How strongly is ²⁰⁵Tl⁺–⁸⁴Kr bound?

Let ρ = r/(3.4 Å) > 0 be the scaled separation in ²⁰⁵Tl⁺–⁸⁴Kr, and u = 1/ρ. At rotational quantum number J, in cm⁻¹,

H = −B d²/dρ² + BJ(J + 1)u² + V, B = 0.02449, V = −1530u⁴ + 4160u⁶ − 17350u⁸ + 22570u¹⁰ − 11090u¹² + 1960u¹⁴.

B belongs to the reduced mass 59.54 daltons. V was fitted to counterpoise-corrected CCSD(T) energies in a diffuse triple-zeta basis from 2.9 to 7.3 Å (rms error 0.3% of the depth), so its coefficients are not the true long-range constants. The rounded numbers define H, whose continuum starts at 0.

Bound the lowest energy E at J = 0, and find the highest J at which H has a negative eigenvalue. All claims are about this model, not about experiment.

Bounds, including the tabulated min U and any figure marked "at least" or "at most", are rounded outwards (lower ones down, upper ones up). The percentages below come from the printed numbers.

V is lowest at u = 0.9983 (r = 3.406 Å), so E ≥ −1280.09. The harmonic quantum there is 53.16. For any W(u), H = B(−d/dρ + W)(d/dρ + W) + U at J = 0, with U = V − 0.02449(W² + u² dW/du), so E ≥ min U. The wall 1960u¹⁴ keeps U bounded below only if W has degree at most 7, with a top coefficient of at most 283 in size. With a constant and one power, the bounds and their slack (the distance to the best upper bound below, −1253.6686) are:

W | min U | slack/zero-point energy (26.4)
228 − 230u | −1275 | 81%
227 − 230u² | −1270 | 62%
227 − 230u³ | −1263.4 | 37%
226.6 − 230u⁴ | −1257.9 | 16%
161 − 163.7u⁵ | −1260.4 | 25%
106 − 107u⁶ | −1265 | 43%
70 − 70u⁷ | −1269 | 58%

The best of these has U ≈ −1257.502 + 1022.740u⁴ + 22.531u⁵ + 4160.000u⁶ − 18645.521u⁸ + 22570.000u¹⁰ − 11090.000u¹² + 1960.000u¹⁴, with minima −1257.50 at u = 0 and −1257.85 at u = 1. Each row below adds the power for which the search found the highest bound (the time is for its last solution alone):

added | W | min U | slack | time
u | 215.643 + 36.3u − 255.6u⁴ | −1256.3 | 10% | 300 ms
u⁷ | 7.00433 + 409.057u − 479.90904u⁴ + 59.49114u⁷ | −1253.6698 | 0.0045% | 400 ms

From above, ρ^1084 exp(−1078.9ρ) has ⟨uⁿ⟩ = 2157.8ⁿ(2168 − n)!/2168!. Its kinetic energy is 13.1550 and ⟨V⟩ = −1505.5724 + 4072.0410 − 16925.0599 + 21982.5606 − 10804.3603 + 1913.5946, so E ≤ −1253.641. With the same exponential, Ritz's method gives −1253.6685 with ρ^1083 to ρ^1086 and −1253.6686 with ρ^1081 to ρ^1090. The dissociation energy of ²⁰⁵Tl⁺–⁸⁴Kr thus lies in [1253.6686, 1253.6698] cm⁻¹, at least 97.9% of the well's depth. The harmonic level, min V plus half the quantum or −1253.51, is too high by at least 0.15.

Rotation unbinds the pair once 0.02449J(J + 1) + U/u² ≥ 0 everywhere. With W = 0, V/u² ≥ −1355.700, which rules out J ≥ 235. With W = 230u − 280u⁴,

U/u² ≈ −1301.1537 − 1530.0000u² + 3181.7408u³ + 4160.0000u⁴ − 19270.0160u⁶ + 22570.0000u⁸ − 11090.0000u¹⁰ + 1960.0000u¹² ≥ −1338.7372,

and 0.02449·234·235 = 1346.7051 rules out J ≥ 234. At J = 233, 60 powers of ρ give an energy of at most −0.330. So the last bound rotational level of ²⁰⁵Tl⁺–⁸⁴Kr has J = 233.

Gaps and ratios use the printed bounds unless stated. Intermediate decimals and uncertified values are each rounded from full precision. The final lower bound is that of the W with 4 adjustable terms.